Thermal correlation of the spin-½ Heisenberg ferromagnet on the medial trellis lattice at T = 16

The infinite medial trellis lattice has sites A to E in each cell (x,y). The bonds are A–B, A–B(1,0), A–D(1,−1), A–E(0,−1), B–C, B–C(−1,0), C–D, C–E, D–E, D–E(−1,0) and their translates, where a bare letter means cell 0. Each site has Pauli matrices σ = (X, Y, Z), and H is the sum of −σᵢ·σⱼ over bonds. Bound ⟨Z₁Z₂⟩, where spin 1 is on A and spin 2 is on B, in any equilibrium state at temperature T = 16 that has all of H's symmetries.

Bounds are rounded outwards (lower ones down, upper ones up), unless marked "about". Gaps come from the printed numbers.

In equilibrium no local operator a can lower the free energy, which gives the energy–entropy balance ⟨a†[H,a]⟩/T ≥ ⟨a†a⟩ ln(⟨a†a⟩/⟨aa†⟩). The right side is convex, and so at least its tangent (1 + t)⟨a†a⟩ − c⟨aa†⟩ whenever c ≥ eᵗ.

Number the nearby sites 3 = B(1,0), 4 = D(1,−1), 5 = E(0,−1), 6 = A(−1,0), 7 = C, 8 = C(−1,0). Then [H, Z₁] = 2iY₁X₂ − 2iX₁Y₂ + 2iY₁X₃ − 2iX₁Y₃ + 2iY₁X₄ − 2iX₁Y₄ + 2iY₁X₅ − 2iX₁Y₅, and so on. Symmetry, with complex conjugation, reduces the averages needed below to m₁ = ⟨Z₁Z₂⟩, m₂ = ⟨Z₁Z₆⟩, m₃ = ⟨Z₁Z₇⟩, m₄ = ⟨Z₁Z₈⟩, m₅ = ⟨Z₁Z₄⟩, m₆ = ⟨Z₂Z₃⟩, m₇ = ⟨Z₂Z₄⟩ and m₈ = ⟨Z₂Z₅⟩. Each inequality is scaled to whole numbers.

For a lower bound:
a = X₂ has ⟨a†a⟩ = 1, ⟨aa†⟩ = 1 and ⟨a†[H,a]⟩ = 16m₁, and with t = 0, c = 1 gives m₁ ≥ 0.
So m₁ ≥ 0.

For an upper bound:
a = X₁X₂ + Y₁Y₂ + Z₁Z₂ has ⟨a†a⟩ = 3 − 6m₁, ⟨aa†⟩ = 3 − 6m₁ and ⟨a†[H,a]⟩ = 48m₁ − 12m₂ − 12m₃ − 12m₄ + 24m₅ − 12m₆ − 12m₇ − 12m₈, and with t = 0, c = 1 gives 4m₁ − m₂ − m₃ − m₄ + 2m₅ − m₆ − m₇ − m₈ ≥ 0.
a = X₂ − X₁ + iY₁Z₂ − iZ₁Y₂ has ⟨a†a⟩ = 4 + 4m₁, ⟨aa†⟩ = 4 − 12m₁ and ⟨a†[H,a]⟩ = 16 + 64m₁ + 4m₂ + 4m₃ + 4m₄ + 24m₅ + 4m₆ + 4m₇ + 4m₈, and with t = 1/2, c = 5/3 gives 20 − 264m₁ + 3m₂ + 3m₃ + 3m₄ + 18m₅ + 3m₆ + 3m₇ + 3m₈ ≥ 0.
The positive operator (1 − X₁X₄)(1 − Y₁Y₄) gives 1 − 3m₅ ≥ 0.
Added with weights 3, 1, 7, these make 27 − 252m₁ + 3m₅ ≥ 0. As no m exceeds 1 in size, m₁ ≤ 5/42, about 0.119.

Imposing this for every a on k connected sites, at 12 equally spaced t up to ±0.55, with stationarity and positive density matrices on k + 1 sites, is a semidefinite program. Gaps are relative to a 14-site cluster's uncertified 0.058.
k | shapes of k sites | unknown averages | m₁ ≥ | m₁ ≤ | gap | time
1 | 3 | 3 | −0.002 | 0.334 | 579% | 0.1 s
2 | 3 | 12 | 0.025 | 0.083 | 100% | 0.2 s
3 | 10 | 104 | 0.040 | 0.076 | 62% | 4 s

At k = 3, the range is [−0.556, 0.334] without the balance inequalities, [0.039, 0.108] with only the negative t, [0.037, 0.076] with only the positive t, and [0.039, 0.077] with four t up to ±0.45. Leaving out stationarity changes neither end by as much as 0.001. At other temperatures, with the t spaced to suit, it is [0.014, 0.017] at T = 64, [0.025, 0.035] at T = 32, [0.047, 0.165] at T = 8 and [0.035, 0.281] at T = 4.